Exactly solvable pieces for the mixed-spin (1, 5/2) Heisenberg model on a bond-depleted triangular lattice, J = (1, 1/2, 2/3, 1)

Spins 1 (A sites) and 5/2 (B sites) sit on an infinite triangular lattice with 2/9 of its bonds removed. Its 2D cell has three sites (A1, A2, B), and B(1,−1) is B shifted by (1,−1) cells. Each cell's seven bonds form four symmetry classes:
class 1, J₁ = 1: A1–B(1,−1), A2–B (making three-site paths)
class 2, J₂ = 1/2: A1–A2(−1,0) (making dimers)
class 3, J₃ = 2/3: A1–A2, A1–A2(0,−1) (making chains)
class 4, J₄ = 1: A1–B, A2–B(1,0) (making three-site paths)
H = Σ J Sᵢ·Sⱼ counts each bond once, with ħ = 1. Bound the ground-state energy per site, e.

Decimal bounds are rounded outwards (lower ones down, upper ones up). Gaps and percentages come from the printed numbers.

Let cₖ be the mean of ⟨S·S⟩ over class k. The classes have 2/3, 1/3, 2/3 and 2/3 bonds per site, so e = (2/3)c₁ + (1/6)c₂ + (4/9)c₃ + (2/3)c₄. An operator inequality on a small piece, averaged over its symmetry copies, constrains c₁, c₂, c₃ and c₄ in any state. Minimizing e under such constraints gives a lower bound. A piece's sites are numbered as listed, and a sum of spins shares its letter with its quantum number.

Single bonds allow −7/2 ≤ c₁, c₄ ≤ 5/2 for spins 1 and 5/2 and −2 ≤ c₂, c₃ ≤ 1 for spins 1 and 1, so e ≥ −53/9, with the optimum c = (−7/2, −2, −2, −7/2).

Stars.
(a) On the two-arm star {A1, B, B(1,−1)}, K = S₂+S₃ and T = S₁+K give S₁·K = (1/2)T(T+1) − (1/2)K(K+1) − 1, with minimum −6 at (K, T) = (5, 4) (next −5 at (4, 3), then −4 at (3, 2)). Its bonds 1–3 (class 1) and 1–2 (class 4) give c₁ + c₄ ≥ −6, which the last optimum's −7 violates.
(b) On the three-arm star {A1, A2(−1,0), B, B(1,−1)}, K = S₂+S₃+S₄ and T = S₁+K give S₁·K = (1/2)T(T+1) − (1/2)K(K+1) − 1, with minimum −7 at (K, T) = (6, 5) (next −6 at (5, 4), then −5 at (4, 3)). Its bonds 1–4 (class 1), 1–2 (class 2) and 1–3 (class 4) give c₁ + c₂ + c₄ ≥ −7, which the last optimum's −9 violates.
(c) The three-arm star {A1, A2, B, B(1,−1)} has the levels of (b). Its bonds 1–4 (class 1), 1–2 (class 3) and 1–3 (class 4) give c₁ + c₃ + c₄ ≥ −7, which the last optimum's −9 violates.
By (a), (b) and (c), e = (1/18)(c₁ + c₄) + (1/6)(c₁ + c₂ + c₄) + (4/9)(c₁ + c₃ + c₄) ≥ −1/3 − 7/6 − 28/9 = −83/18, now at c = (−7/2, −1, −1, −5/2).

Simplices.
(d) On the triangle {A1, A2, B}, T = S₁+S₂+S₃ gives S₁·S₂ + S₁·S₃ + S₂·S₃ = (1/2)T(T+1) − 51/8, with minimum −6 at T = 1/2 (next −9/2 at 3/2, then −2 at 5/2). Its bonds 2–3 (class 1), 1–2 (class 3) and 1–3 (class 4) give c₁ + c₃ + c₄ ≥ −6, which the last optimum's −7 violates.
By (a), (b) and (d), e = (1/18)(c₁ + c₄) + (1/6)(c₁ + c₂ + c₄) + (4/9)(c₁ + c₃ + c₄) ≥ −1/3 − 7/6 − 8/3 = −25/6, now at c = (−7/2, −1, 0, −5/2).

Complete multipartite pieces.
(e) On the braced square {A1, B, A2, A2(−1,0)}, K = S₃+S₄ and T = S₁+S₂+K give S₁·S₂ + S₁·K + S₂·K = (1/2)T(T+1) − (1/2)K(K+1) − 43/8, with minimum −8 at (K, T) = (2, 1/2) (next −13/2 at (2, 3/2), then −6 at (1, 1/2)). Its bonds 2–3 (class 1), 1–4 (class 2), 1–3 (class 3) and 1–2, 2–4 (class 4) give c₁ + c₂ + c₃ + 2c₄ ≥ −8, which the last optimum's −19/2 violates.
By c₁ ≥ −7/2, (a), (d) and (e), e = (1/6)c₁ + (1/18)(c₁ + c₄) + (5/18)(c₁ + c₃ + c₄) + (1/6)(c₁ + c₂ + c₃ + 2c₄) ≥ −7/12 − 1/3 − 5/3 − 4/3 = −47/12, now at c = (−7/2, 1/2, 0, −5/2).

Pieces with weighted inner bonds.
(f) On the tailed triangle {A1, B(1,−1), A2(−1,0), B}, K = S₃+S₄, L = S₂+K and T = S₁+L give 5S₁·L + 2S₃·S₄ = (5/2)T(T+1) − (5/2)L(L+1) + K(K+1) − 63/4, with minimum −32 at (K, L, T) = (3/2, 4, 3) and (5/2, 5, 4) (next −30 at (7/2, 6, 5)). Its bonds 1–2 (class 1), 1–3 (class 2) and 1–4, 3–4 (class 4), counted with their weights, give 5c₁ + 5c₂ + 7c₄ ≥ −32, which the last optimum's −65/2 violates.
(g) The tailed triangle {A1, B(1,−1), A2, B} has the levels of (f). Its bonds 1–2, 3–4 (class 1), 1–3 (class 3) and 1–4 (class 4), counted with their weights, give 7c₁ + 5c₃ + 5c₄ ≥ −32, which the last optimum's −37 violates.
(h) The tailed triangle {A1, B, A2(0,−1), B(1,−1)} has the levels of (f). Its bonds 1–4 (class 1), 1–3 (class 3) and 1–2, 3–4 (class 4), counted with their weights, give 5c₁ + 5c₃ + 7c₄ ≥ −32, which the last optimum's −35 violates.
(i) On the bow tie {A1, A2, B, A2(0,−1), B(1,−1)}, K = S₂+S₃, L = S₄+S₅, M = K+L and T = S₁+M give 5S₁·M + 2S₄·S₅ + 2S₂·S₃ = (5/2)T(T+1) − (5/2)M(M+1) + L(L+1) + K(K+1) − 53/2, with minimum −34 at (K, L, M, T) = (3/2, 3/2, 3, 2), (3/2, 5/2, 4, 3) and (5/2, 5/2, 5, 4) (next −32 at (3/2, 7/2, 5, 4) and (5/2, 7/2, 6, 5)), up to swapping like groups of sites. Its bonds 1–5, 2–3 (class 1), 1–2, 1–4 (class 3) and 1–3, 4–5 (class 4), counted with their weights, give 7c₁ + 10c₃ + 7c₄ ≥ −34, which the last optimum's −42 violates.
By (f), (g), (h) and (i), e = (1/30)(5c₁ + 5c₂ + 7c₄) + (43/900)(7c₁ + 5c₃ + 5c₄) + (13/900)(5c₁ + 5c₃ + 7c₄) + (1/75)(7c₁ + 10c₃ + 7c₄) ≥ −16/15 − 344/225 − 104/225 − 34/75 = −158/45, now at c = (−3, 4/5, 4/5, −3).

Trial states give upper bounds.
Put B down and A1 and A2 up in every cell. Then 2 of 2, 0 of 1, 0 of 2 and 2 of 2 bonds are antiparallel, so c = (−5/2, 1, 1, −5/2) and e ≤ −49/18 < −2.7222.
On each antiparallel bond, with i up and j down, now apply exp(−2iθ SˣᵢSʸⱼ), and write s = sin θ, u = cos θ. These gates commute, and a partner of spin S shortens a site's mean spin by u^(2S). Summing 2S over a site's partners gives m = 10 (A1, A2) and 8 (B). With g = uᵐ⁻¹, a gated bond's ⟨S·S⟩ is multiplied by gᵢgⱼ + s(gᵢ + gⱼ), and any other's by u^(2S) for each partner that its ends don't share:
  c₁ = −(5/2)u¹⁶ − (5/2)su⁷ − (5/2)su⁹
  c₂ = u¹⁰
  c₃ = u¹⁰
  c₄ = −(5/2)u¹⁶ − (5/2)su⁷ − (5/2)su⁹
At s = 0.13, c ≈ (−2.7885, 0.9183, 0.9183, −2.7885) and e ≤ −3.1568.
Or isolate the two-arm star {B(1,−1), A1, A2(1,−1)}, repeated in every cell. Rotation-averaged ground states make all other bonds vanish. On {B(1,−1), A1, A2(1,−1)}, K = S₂+S₃ and T = S₁+K give S₁·K = (1/2)T(T+1) − (1/2)K(K+1) − 35/8, with minimum −7 at (K, T) = (2, 1/2). So e ≤ (−7)/3 = −7/3 < −2.3333.

Each row keeps the pieces above it, except in the last column. Gaps run from the exact fractions above to the −3.1568 of the gated state, relative to its magnitude.
pieces added | inequalities kept for these pieces (the strongest for each left side) | e ≥ | gap | e ≥ from these and single bonds
single bonds | 8 | −5.8889 | 87% | −5.8889
stars | 23 | −4.6112 | 46% | −4.6112
simplices | 2 | −4.1667 | 32% | −4.2223
complete multipartite pieces | 2 | −3.9167 | 24% | −4.2223
pieces with weighted inner bonds | 146 | −3.5112 | 11% | −3.5112
The last column also rests on:
  c₂ + 2c₄ ≥ −6, from equal weights on the triangle {A1, A2(−1,0), B}
  for simplices, e = (2/9)c₁ + (1/18)c₂ + (4/9)(c₁ + c₃ + c₄) + (1/9)(c₂ + 2c₄) ≥ −7/9 − 1/9 − 8/3 − 2/3 = −38/9
  for complete multipartite pieces, e = (1/3)c₁ + (1/6)(−c₂) + (1/9)c₃ + (1/3)(c₁ + c₂ + c₃ + 2c₄) ≥ −7/6 − 1/6 − 2/9 − 8/3 = −38/9
Of the inequalities kept in all rows together, 163 aren't printed above, as no bound in the table needs them.

So −3.5112 ≤ e ≤ −3.1568. The gated state leaves slack 3.1295 in (f), 3.1295 in (g), 3.1295 in (h) and 4.1440 in (i). Multiplied by 1/30, 43/900, 13/900 and 1/75, that is 29%, 42%, 13% and 16% of the gap of 0.3544. With e ≤ −3.1568, single bonds and the lettered inequalities force c₁ ≤ −1.285; c₃ ≥ −0.817; c₄ ≤ −0.191.

Varying J₂ alone also uses:
  c₁ + c₂ ≥ −9/2, from equal weights on the two-arm star {A1, A2(−1,0), B(1,−1)}
  7c₂ + 4c₄ ≥ −14, from weights 7 (2–3) and 2 (1–2, 1–3) on the triangle {B, A1, A2(−1,0)}
  5c₁ + 5c₂ + 5c₃ + 2c₄ ≥ −49/2, from weights 5 (1–2, 1–3, 1–4) and 2 (3–4) on the tailed triangle {A1, A2(−1,0), A2(0,−1), B(1,−1)}
  5c₁ + 3c₂ + 3c₃ + 5c₄ ≥ −26, from weights 3 (1–2, 1–3, 1–4, 1–5) and 2 (3–4, 3–5) on the 5-site piece {A1, B(1,−1), B, A2, A2(−1,0)}
  7c₁ + 5c₂ + 5c₃ + 7c₄ ≥ −36, from weights 5 (1–2, 1–3, 1–4, 1–5) and 2 (3–4, 3–5) on the 5-site piece {A1, B(1,−1), B, A2, A2(−1,0)}
The bound is then a broken line:
J₂ | optimal c | e ≥
0 to 32/51 | (−3, 4/5, 4/5, −3) | −164/45 + (4/15)J₂
32/51 to 32/29 | (−36/11, 2/11, 6/11, −26/11) | −116/33 + (2/33)J₂
32/29 to 4/3 | (−27/8, 1/20, 9/20, −17/8) | −52/15 + (1/60)J₂
4/3 to 10/7 | (−7/2, −1/10, 3/5, −2) | −17/5 − (1/30)J₂
10/7 to 22/15 | (−7/2, −1, 3/5, −19/14) | −104/35 − (1/3)J₂
22/15 to 17/10 | (−321/98, −60/49, 25/49, −19/14) | −1262/441 − (20/49)J₂
17/10 to 2 | (−267/86, −60/43, 1/43, −91/86) | −1070/387 − (20/43)J₂